Casimir inequalities for the spin-(½, 1, ½) Heisenberg three-leg triangular strip

Each cell n ∈ ℤ has spins aₙ, bₙ and cₙ of lengths ½, 1 and ½ (ħ = 1), and

H = Σₙ [4 (aₙ·aₙ₊₁ + bₙ·bₙ₊₁ + cₙ·cₙ₊₁) − 3 (aₙ·bₙ + bₙ·cₙ + bₙ·aₙ₊₁ + cₙ·bₙ₊₁)].

Bound the ground-state energy per cell, e, in exact rationals by adding angular momenta.

Bounds and percentage ranges are rounded outwards (lower ends down, upper ends up). The gap and percentages come from the printed bounds.

Averaged over n, let x = ⟨aₙ·aₙ₊₁ + cₙ·cₙ₊₁⟩/2, y = ⟨bₙ·bₙ₊₁⟩ and z = ⟨aₙ·bₙ + bₙ·cₙ + bₙ·aₙ₊₁ + cₙ·bₙ₊₁⟩/4, so that e = 8x + 4y − 12z. A block here is two groups of spins, with one coupling inside each and one between them. The pairs in a group of total length A add up to [A(A + 1) − Σs(s + 1)]/2, and groups of lengths A ≥ B have a scalar product in [−B(A + 1), AB]. A block's lowest level, averaged over its images under the lattice's symmetries, is a linear inequality on the means, and a linear program combines these.

Single bonds give x ≥ −3/4, y ≥ −2 and z ≤ 1/2, so e ≥ −6 − 8 − 6 = −20.

Blocks of three spins:
- a₂·(a₁ + a₃) ≥ −½×(1 + 1), so x ≥ −1/2 (the last optimum had −3/4).
- With a₁ + a₂ of length 0 or 1, −b₁·(a₁ + a₂) + a₁·a₂ is at least 0 − 3/4 = −3/4 or −1 + 1/4 = −3/4, so x − 2z ≥ −3/4 (was −7/4).
- b₂·(b₁ + b₃) ≥ −1×(2 + 1), so y ≥ −3/2 (was −2).
Then e = 2x + 6(x − 2z) + 4y ≥ −1 − 9/2 − 6 = −23/2 = −11.5. An optimal point is x = −1/2, y = −3/2, z = 1/8. Such blocks of four, five or six gain nothing in x, y and z alone.

Bring in the uncoupled p = ⟨aₙ·bₙ₊₁ + bₙ·cₙ₊₁ + bₙ·aₙ₊₂ + cₙ·bₙ₊₂⟩/4, q = ⟨aₙ·aₙ₊₂ + cₙ·cₙ₊₂⟩/2 and r = ⟨bₙ·bₙ₊₂⟩, which must cancel in the end:
- With a₁ + a₂ + a₃ and b₁ + b₂ of lengths (½, 0), (½, 1), (½, 2), (3/2, 0), (3/2, 1) or (3/2, 2), −2 (b₁ + b₂)·(a₁ + a₂ + a₃) + 2 (a₁·a₂ + a₁·a₃ + a₂·a₃) + b₁·b₂ is at least −7/2, −7/2, −5/2, −1/2, −5/2 or −7/2, so 4x + y − 8z − 4p + 2q ≥ −7/2.
- With b₁ + b₃ of length 0, 1 or 2, 2 b₂·(b₁ + b₃) + b₁·b₃ is at least 0 − 2 = −2, −4 − 1 = −5 or −6 + 1 = −5, so 4y + r ≥ −5.
- With c₁ + b₃ of length ½ or 3/2, −3 b₁·(c₁ + b₃) + 2 c₁·b₃ is at least −3/2 − 2 = −7/2 or −9/2 + 1 = −7/2, so −3z + 2p − 3r ≥ −7/2.
- a₁·a₃ ≤ ½×½, so q ≤ 1/4.
Then e = (62/25)x + (4/25)(4x + y − 8z − 4p + 2q) + (122/25)(x − 2z) + (24/25)(4y + r) + (8/25)(−3z + 2p − 3r) − (8/25)q ≥ −31/25 − 14/25 − 183/50 − 24/5 − 28/25 − 2/25 = −573/50 = −11.46. An optimal point is x = −1/2, y = −149/100, z = 1/8, p = −49/400, q = 1/4, r = 24/25.

All two-group blocks of up to six among seven consecutive spins (ordered a₁, b₁, c₁, a₂, …), with 9 unknowns, stay at −573/50. The uncoupled p, q and r were picked with hindsight, by trying subsets of the means in this program's certificate.

From above, take products of blocks in which two groups at full length are coupled to their least total spin. The projection theorem gives the moments, and a bond between blocks has their product. Periods of 1, 2 and 3 cells were searched.
- Single spins, repeated every two cells: point a₁, b₁, c₁ up and a₂, b₂, c₂ down. Then x = −1/4, y = −1 and z = (4×1/2 − 4×1/2)/8 = 0, so e ≤ −6.
- Pairs, repeated every two cells: couple a₁ with a₂ to a singlet, so that ⟨a₁·a₂⟩ = −3/4; likewise c₁ with c₂; point b₁ up and b₂ down. Then x = (−2×3/4 + 2×0)/4 = −3/8, y = −1 and z = 0, so e ≤ −7.
- Up to four spins: nothing lower was found.

Numerically, weighted clusters of 11 spins certify e ≥ −10.201 (0.7 s for the best cluster tried), and a matrix-product state of bond dimension 32 certifies e ≤ −9.367 (1 s). The gap between the rational bounds −573/50 and −7 is 4.46, about 48% of |e| ≈ 9.367. By the numerical bounds, the rational lower bound's own error is 28 to 47% of that gap.

The matrix-product state has x = −0.4211, y = −1.3612, z = 0.0462, p = −0.1039, q = 0.1564 and r = 0.6715 (uncertified). Its excess over −573/50, which includes its own error, is the sum of each inequality's slack times its multiplier:

inequality | slack | multiplier | product
x ≥ −1/2 | 0.0789 | 62/25 | 0.1957
4x + y − 8z − 4p + 2q ≥ −7/2 | 0.8132 | 4/25 | 0.1301
x − 2z ≥ −3/4 | 0.2365 | 122/25 | 1.1541
4y + r ≥ −5 | 0.2267 | 24/25 | 0.2176
−3z + 2p − 3r ≥ −7/2 | 1.1391 | 8/25 | 0.3645
q ≤ 1/4 | 0.0936 | 8/25 | 0.0300

These products, from the rounded means, add up to 2.0920.

With coupling J on the z bonds, e = 8x + 4y + 4Jz. Keep to coupled pairs. Other blocks then matter too:
- With b₁ + b₂ of length 0, 1 or 2, −4 c₁·(b₁ + b₂) + b₁·b₂ is at least 0 − 2 = −2, −2 − 1 = −3 or −4 + 1 = −3, so y − 8z ≥ −3.
- With b₁ + b₂ of length 0, 1 or 2, −2 c₁·(b₁ + b₂) + b₁·b₂ is at least 0 − 2 = −2, −1 − 1 = −2 or −2 + 1 = −1, so y − 4z ≥ −2.

J | optimal x, y, z | e ≥
−16 to −12 | 1/4, 1, 1/2 | 6 + 2J
−12 to −8 | −1/4, −1, 1/4 | −6 + J
−8 to 0 | −1/2, −3/2, 1/8 | −10 + (1/2)J